Three-spin clusters in a Heisenberg magnet on a graph of seven sites and ten bonds

Site i has spin sᵢ and spin vector Sᵢ (ħ = 1). Enclose the lowest eigenvalue E₀ of
  (a) H = 3S₁·S₂ + S₁·S₃ + S₂·S₃ + S₂·S₄ + 3S₃·S₄ + S₃·S₅ + 3S₃·S₆ + S₄·S₆ + 3S₄·S₇ + S₅·S₆, with all spins 1/2
  (b) H = 2S₁·S₂ + S₁·S₃ + S₂·S₃ + 5S₂·S₄ + 5S₃·S₄ + S₃·S₅ + S₃·S₆ + 5S₄·S₆ + S₄·S₇ + 2S₅·S₆, with all spins 1/2
  (c) H = S₁·S₂ + S₁·S₃ + S₂·S₃ + S₂·S₄ + S₃·S₄ + S₃·S₅ + S₃·S₆ + S₄·S₆ + S₄·S₇ + S₅·S₆, with all spins 1/2

Bounds are rounded outwards (lower ones down, upper ones up). Percentages come from the rounded numbers as printed.

(a) Giving each term its own lowest eigenvalue, E₀ ≥ −27/2. On the doublets of three spins ½, the swaps 2Sᵢ·Sⱼ + ½ act as reflections in mirrors 60° apart. So a cluster with couplings u, v, w has the levels −(u + v + w)/4 ± R/2, with R² = u² + v² + w² − uv − uw − vw, and a quartet at (u + v + w)/4. Split H into these parts:
  S₁·S₂ + S₁·S₃ + S₂·S₃ has R² = 1 + 1 + 1 − 1 − 1 − 1 = 0, minimum −3/4
  2S₁·S₂ + S₂·S₄ has R² = 4 + 1 − 2 = 3, minimum −3/4 − √3/2
  (3/2)S₃·S₄ + 2S₃·S₆ + S₄·S₆ has R² = 9/4 + 4 + 1 − 3 − 3/2 − 2 = 3/4, minimum −9/8 − √3/4
  (3/2)S₃·S₄ + 3S₄·S₇ has R² = 9/4 + 9 − 9/2 = 27/4, minimum −9/8 − 3√3/4
  S₃·S₅ + S₃·S₆ + S₅·S₆ has R² = 0, minimum −3/4
The shared terms add up: 1 + 2 = 3 for S₁·S₂; 3/2 + 3/2 = 3 for S₃·S₄; 2 + 1 = 3 for S₃·S₆. So E₀ ≥ −9/2 − 3√3/2 ≥ −7.0981.

For an upper bound, take 4a + b, where a = (1,2)(3,6)(4,7), b = (1,2)(3,4)(6,7) are products of singlets (↑↓ − ↓↑)/√2, with the free spin up. Between two of them, Sᵢ·Sⱼ is −3/4 or 3/4 times the overlap if their bonds link i to j in an odd or even number of steps, and otherwise 0. So
  ⟨a|H|a⟩ = (3/4)(−3 − 3 − 3) = −27/4
  ⟨a|b⟩ = 1/2, ⟨a|H|b⟩ = (3/8)(−3 − 3 − 3 + 1 − 3) = −33/8
  ⟨b|H|b⟩ = (3/4)(−3 − 3) = −9/2
and ⟨H⟩ = [16·(−27/4) + 8·(−33/8) − 9/2]/[16 + 8·(1/2) + 1] = −97/14 ≤ −6.9285.

Hence −7.0981 ≤ E₀ ≤ −6.9285, a gap of 2.4% of the trial energy's depth below the spectrum's mean (at 0). Numerically (uncertified) E₀ ≈ −6.9691, so the lower bound has 76% of the slack.

(b) Term by term, E₀ ≥ −18. Split H into these parts:
  2S₁·S₂ + 2S₂·S₄ has R² = 4 + 4 − 4 = 4, minimum −2
  S₁·S₃ + S₃·S₄ has R² = 1 + 1 − 1 = 1, minimum −1
  S₂·S₃ + 2S₂·S₄ + 2S₃·S₄ has R² = 1 + 4 + 4 − 2 − 2 − 4 = 1, minimum −7/4
  S₂·S₄ + S₄·S₆ has R² = 1, minimum −1
  2S₃·S₄ + 2S₄·S₆ has R² = 4, minimum −2
  S₃·S₅ + S₃·S₆ + S₅·S₆ has R² = 0, minimum −3/4
  S₄·S₆ + S₅·S₆ has R² = 1, minimum −1
  S₄·S₆ + S₄·S₇ has R² = 1, minimum −1
Here 2 + 2 + 1 = 5 for S₂·S₄; 1 + 2 + 2 = 5 for S₃·S₄; 1 + 2 + 1 + 1 = 5 for S₄·S₆; 1 + 1 = 2 for S₅·S₆. So E₀ ≥ −21/2 = −10.5.

For an upper bound, take 3a + 3b + 3c − d, where a = (1,2)(3,4)(5,6), b = (1,2)(3,5)(4,6), c = (1,3)(2,4)(5,6), d = (1,5)(2,6)(3,4). So
  ⟨a|H|a⟩ = (3/4)(−2 − 5 − 2) = −27/4
  ⟨a|b⟩ = 1/2, ⟨a|H|b⟩ = (3/8)(−2 − 5 − 1 + 1 − 5 − 2) = −21/4
  ⟨a|c⟩ = 1/2, ⟨a|H|c⟩ = (3/8)(−2 − 1 + 1 − 5 − 5 − 2) = −21/4
  ⟨a|d⟩ = 1/2, ⟨a|H|d⟩ = (3/8)(−2 − 5 − 2) = −27/8
  ⟨b|H|b⟩ = (3/4)(−2 − 1 − 5) = −6
  ⟨b|c⟩ = 1/4, ⟨b|H|c⟩ = (3/16)(−2 − 1 + 1 − 5 − 5 − 1 + 1 − 5 − 2) = −57/16
  ⟨b|d⟩ = 1/4, ⟨b|H|d⟩ = (3/16)(−2 + 1 − 1 + 5 − 5 − 1 + 1 − 5 − 2) = −27/16
  ⟨c|H|c⟩ = (3/4)(−1 − 5 − 2) = −6
  ⟨c|d⟩ = 1/4, ⟨c|H|d⟩ = (3/16)(−2 − 1 + 1 − 5 − 5 + 1 − 1 + 5 − 2) = −27/16
  ⟨d|H|d⟩ = (3/4)(−5) = −15/4
and ⟨H⟩ = [9·(−27/4) + 18·(−21/4) + 18·(−21/4) − 6·(−27/8) + 9·(−6) + 18·(−57/16) − 6·(−27/16) + 9·(−6) − 6·(−27/16) − 15/4]/[9 + 18·(1/2) + 18·(1/2) − 6·(1/2) + 9 + 18·(1/4) − 6·(1/4) + 9 − 6·(1/4) + 1] = −3081/356 ≤ −8.6544.

Hence −10.5 ≤ E₀ ≤ −8.6544, a gap of 21% of the trial energy's depth below the spectrum's mean (at 0). Numerically E₀ ≈ −8.7111, so the lower bound has 97% of the slack.

(c) Term by term, E₀ ≥ −15/2. Split H into these parts:
  (1/2)S₁·S₂ + (1/2)S₁·S₃ + (1/2)S₂·S₃ has R² = 1/4 + 1/4 + 1/4 − 1/4 − 1/4 − 1/4 = 0, minimum −3/8
  (1/2)S₁·S₂ + (1/2)S₂·S₄ has R² = 1/4 + 1/4 − 1/4 = 1/4, minimum −1/2
  (1/2)S₁·S₃ + (1/2)S₃·S₄ has R² = 1/4, minimum −1/2
  (1/2)S₂·S₃ + (1/2)S₂·S₄ + (1/2)S₃·S₄ has R² = 0, minimum −3/8
  S₃·S₅ + S₃·S₆ + S₅·S₆ has R² = 0, minimum −3/4
  S₄·S₆ + S₄·S₇ has R² = 1, minimum −1
Here 1/2 + 1/2 = 1 for S₁·S₂, S₁·S₃, S₂·S₃, S₂·S₄, S₃·S₄. So E₀ ≥ −7/2 = −3.5.

For an upper bound, take 5a − 4b + 3c + 2d, where a = (1,2)(3,5)(4,6), b = (1,2)(4,7)(5,6), c = (1,3)(2,4)(5,6), d = (1,2)(3,6)(5,7). So
  ⟨a|H|a⟩ = (3/4)(−1 − 1 − 1) = −9/4
  ⟨a|b⟩ = −1/4, ⟨a|H|b⟩ = (−3/16)(−1 − 1 − 1 + 1 − 1 − 1 − 1) = 15/16
  ⟨a|c⟩ = 1/4, ⟨a|H|c⟩ = (3/16)(−1 − 1 + 1 − 1 − 1 − 1 + 1 − 1 − 1) = −15/16
  ⟨a|d⟩ = −1/4, ⟨a|H|d⟩ = (−3/16)(−1 + 1 − 1 − 1 − 1 + 1 + 1) = 3/16
  ⟨b|H|b⟩ = (3/4)(−1 − 1 − 1) = −9/4
  ⟨b|c⟩ = −1/4, ⟨b|H|c⟩ = (−3/16)(−1 − 1 + 1 − 1 − 1 − 1 − 1) = 15/16
  ⟨b|d⟩ = 1/4, ⟨b|H|d⟩ = (3/16)(−1 + 1 + 1 − 1 − 1 − 1 − 1) = −9/16
  ⟨c|H|c⟩ = (3/4)(−1 − 1 − 1) = −9/4
  ⟨c|d⟩ = 1/8, ⟨c|H|d⟩ = (3/32)(−1 − 1 + 1 − 1 − 1 + 1 − 1 + 1 + 1 − 1) = −3/16
  ⟨d|H|d⟩ = (3/4)(−1 − 1) = −3/2
and ⟨H⟩ = [25·(−9/4) − 40·(15/16) + 30·(−15/16) + 20·(3/16) + 16·(−9/4) − 24·(15/16) − 16·(−9/16) + 9·(−9/4) + 12·(−3/16) + 4·(−3/2)]/[25 − 40·(−1/4) + 30·(1/4) + 20·(−1/4) + 16 − 24·(−1/4) − 16·(1/4) + 9 + 12·(1/8) + 4] = −1569/560 ≤ −2.8017.

Hence −3.5 ≤ E₀ ≤ −2.8017, a gap of 25% of the trial energy's depth below the spectrum's mean (at 0). Numerically E₀ ≈ −2.8639, so the lower bound has 91% of the slack.